Heisenberg network of six spins with a staggered mode

With Pauli matrices X, Y, Z, and no cut-off on the quanta, whose energy is the unit,
H = h + a†a + gV(a + a†), g = 0.2,
h = 0.5(X₁X₂ + Y₁Y₂ + Z₁Z₂ + X₁X₅ + Y₁Y₅ + Z₁Z₅ + X₂X₃ + Y₂Y₃ + Z₂Z₃ + X₂X₄ + Y₂Y₄ + Z₂Z₄ + X₂X₅ + Y₂Y₅ + Z₂Z₅ + X₂X₆ + Y₂Y₆ + Z₂Z₆ + X₃X₄ + Y₃Y₄ + Z₃Z₄ + X₄X₅ + Y₄Y₅ + Z₄Z₅ + X₄X₆ + Y₄Y₆ + Z₄Z₆ + X₅X₆ + Y₅Y₆ + Z₅Z₆),
V = Z₁ − Z₂ + Z₃ + Z₄ − Z₅ + Z₆.
Enclose the lowest energy E.

Bounds are rounded outwards (lower ones down, upper ones up). Gaps come from the printed numbers.

h has the lowest level −5.236. With |A|² = A†A, dropping |a + gV|² leaves h − 0.04V² ≥ −5.651, where
V² = 6 − 2(Z₁Z₂ − Z₁Z₃ − Z₁Z₄ + Z₁Z₅ − Z₁Z₆ + Z₂Z₃ + Z₂Z₄ − Z₂Z₅ + Z₂Z₆ − Z₃Z₄ + Z₃Z₅ − Z₃Z₆ + Z₄Z₅ − Z₄Z₆ + Z₅Z₆).
The bound ignores the commutators
C = [h, V] = 2i(X₁Y₂ − Y₁X₂ + X₁Y₅ − Y₁X₅ − X₂Y₃ + Y₂X₃ − X₂Y₄ + Y₂X₄ − X₂Y₆ + Y₂X₆ + X₄Y₅ − Y₄X₅ − X₅Y₆ + Y₅X₆),
D = [V, C] = −8(X₁X₂ + Y₁Y₂ + X₁X₅ + Y₁Y₅ + X₂X₃ + Y₂Y₃ + X₂X₄ + Y₂Y₄ + X₂X₆ + Y₂Y₆ + X₄X₅ + Y₄Y₅ + X₅X₆ + Y₅Y₆),
C†C = 56 − 8(Z₁Z₂ − X₁X₃ − Y₁Y₃ + Z₁Z₅ + Z₂Z₃ + Z₂Z₄ + Z₂Z₆ − X₃X₄ − Y₃Y₄ − X₃X₆ − Y₃Y₆ + Z₄Z₅ + Z₅Z₆) + 16(X₁X₄ + Y₁Y₄ + X₁X₆ + Y₁Y₆ + X₄X₆ + Y₄Y₆) + 24(X₂X₅ + Y₂Y₅) − 8(X₁X₂Y₃Y₅ − X₁Y₂X₃Y₅ − Y₁X₂Y₃X₅ + Y₁Y₂X₃X₅ + X₁X₂Y₄Y₅ + X₁Y₂Y₄X₅ + Y₁X₂X₄Y₅ + Y₁Y₂X₄X₅ + X₁X₂Y₅Y₆ + X₁Y₂X₅Y₆ + Y₁X₂Y₅X₆ + Y₁Y₂X₅X₆ + X₂Y₃X₄Y₅ − X₂Y₃Y₄X₅ − Y₂X₃X₄Y₅ + Y₂X₃Y₄X₅ − X₂Y₃X₅Y₆ + X₂Y₃Y₅X₆ + Y₂X₃X₅Y₆ − Y₂X₃Y₅X₆ + X₂X₄Y₅Y₆ + X₂Y₄Y₅X₆ + Y₂X₄X₅Y₆ + Y₂Y₄X₅X₆) + 16(X₁Y₂X₄Y₅ + Y₁X₂Y₄X₅ + X₁Y₂Y₅X₆ + Y₁X₂X₅Y₆ + X₂Y₄X₅Y₆ + Y₂X₄Y₅X₆).

Eigenstates have ⟨[H, Va]⟩ = ⟨(C − V)a − gV²⟩ = 0. Adding cg times this and its adjoint turns the square into |a + g(1 − c)V − gcC|², and leaves h − g²[(1 + c²)V² − c(1 − c)D + c²C†C]. Its lowest level, a lower bound on E for any c, is at least −5.532 at c = 0.1, −5.501 at 0.15, −5.489 at 0.2, −5.495 at 0.25 and −5.521 at 0.3 (near the best of eleven values tried, 30 ms in all). For c = 0.2 the operator is
h − 0.0416V² + 0.0064D − 0.0016C†C.

The adiabatic bound works with the coordinate q = (a + a†)/2 instead. The zero-point energy of an oscillator of frequency κ gives a†a ≥ (1 − κ²)q² − (1 − κ)/2, and what is left can be minimized at each q. The lowest level of h + 0.4qV is concave in q, so it lies above its chords, and its slope is at most 2.4 in size. At q = 0, ±0.2, …, ±1.4 it is at least −5.237, −5.272, −5.371, −5.521, −5.707, −5.919, −6.265, −6.66. With κ = 0.5 the worst piece is −5.071 − 0.75q + 0.75q² − 0.25, at q ≈ 0.500, so E ≥ −5.509. A finer grid gives −5.503 at κ = 0.5, and a coherent state at q = 0 gives E ≤ −5.236.

Ritz gives −5.370 with 1 quantum, −5.3925 with 2 and −5.396927 with 4. From below, E ≥ x if every 64×64 pivot Fₙ = h + n − x − (n + 1)g²VFₙ₊₁⁻¹V is positive, where a completed square shows Fₙ ≥ n/2 for large n. With that and Ritz at 18 quanta, E is in [−5.3969855, −5.3969854] (0.1 s). Relative to the shift from h's level (≈ 0.161) the gaps are 158% (square), 57% (commutator) and 66% (adiabatic).

uncertified means | h | V² | D | C†C
lowest level at c = 0 | −5.22 | 10.86 | 39.39 | 44.09
at c = 0.2 | −5.21 | 10.91 | 38.74 | 43.39
Ritz state, with ⟨a†a⟩ ≈ 0.098 | −5.12 | 10.66 | 37.51 | 50.59

As g varies, with the lower bounds on the left:
g | square | commutator (c) | adiabatic (κ) | E | coherent state
0.05 | −5.261 | −5.251 (0.2) | −5.252 (0.97) | [−5.245, −5.244] | −5.236
0.1 | −5.336 | −5.295 (0.2) | −5.297 (0.88) | [−5.272, −5.271] | −5.236
0.15 | −5.465 | −5.373 (0.2) | −5.372 (0.75) | [−5.321, −5.320] | −5.236
0.2 | −5.651 | −5.489 (0.2) | −5.503 (0.5) | [−5.397, −5.396] | −5.236
0.3 | −6.455 | −6.288 (0.1) | −6.675 (0.1) | [−6.227, −6.226] | −6.197
0.4 | −8.634 | −8.490 (0.05) | −8.902 (0.05) | [−8.429, −8.428] | −8.412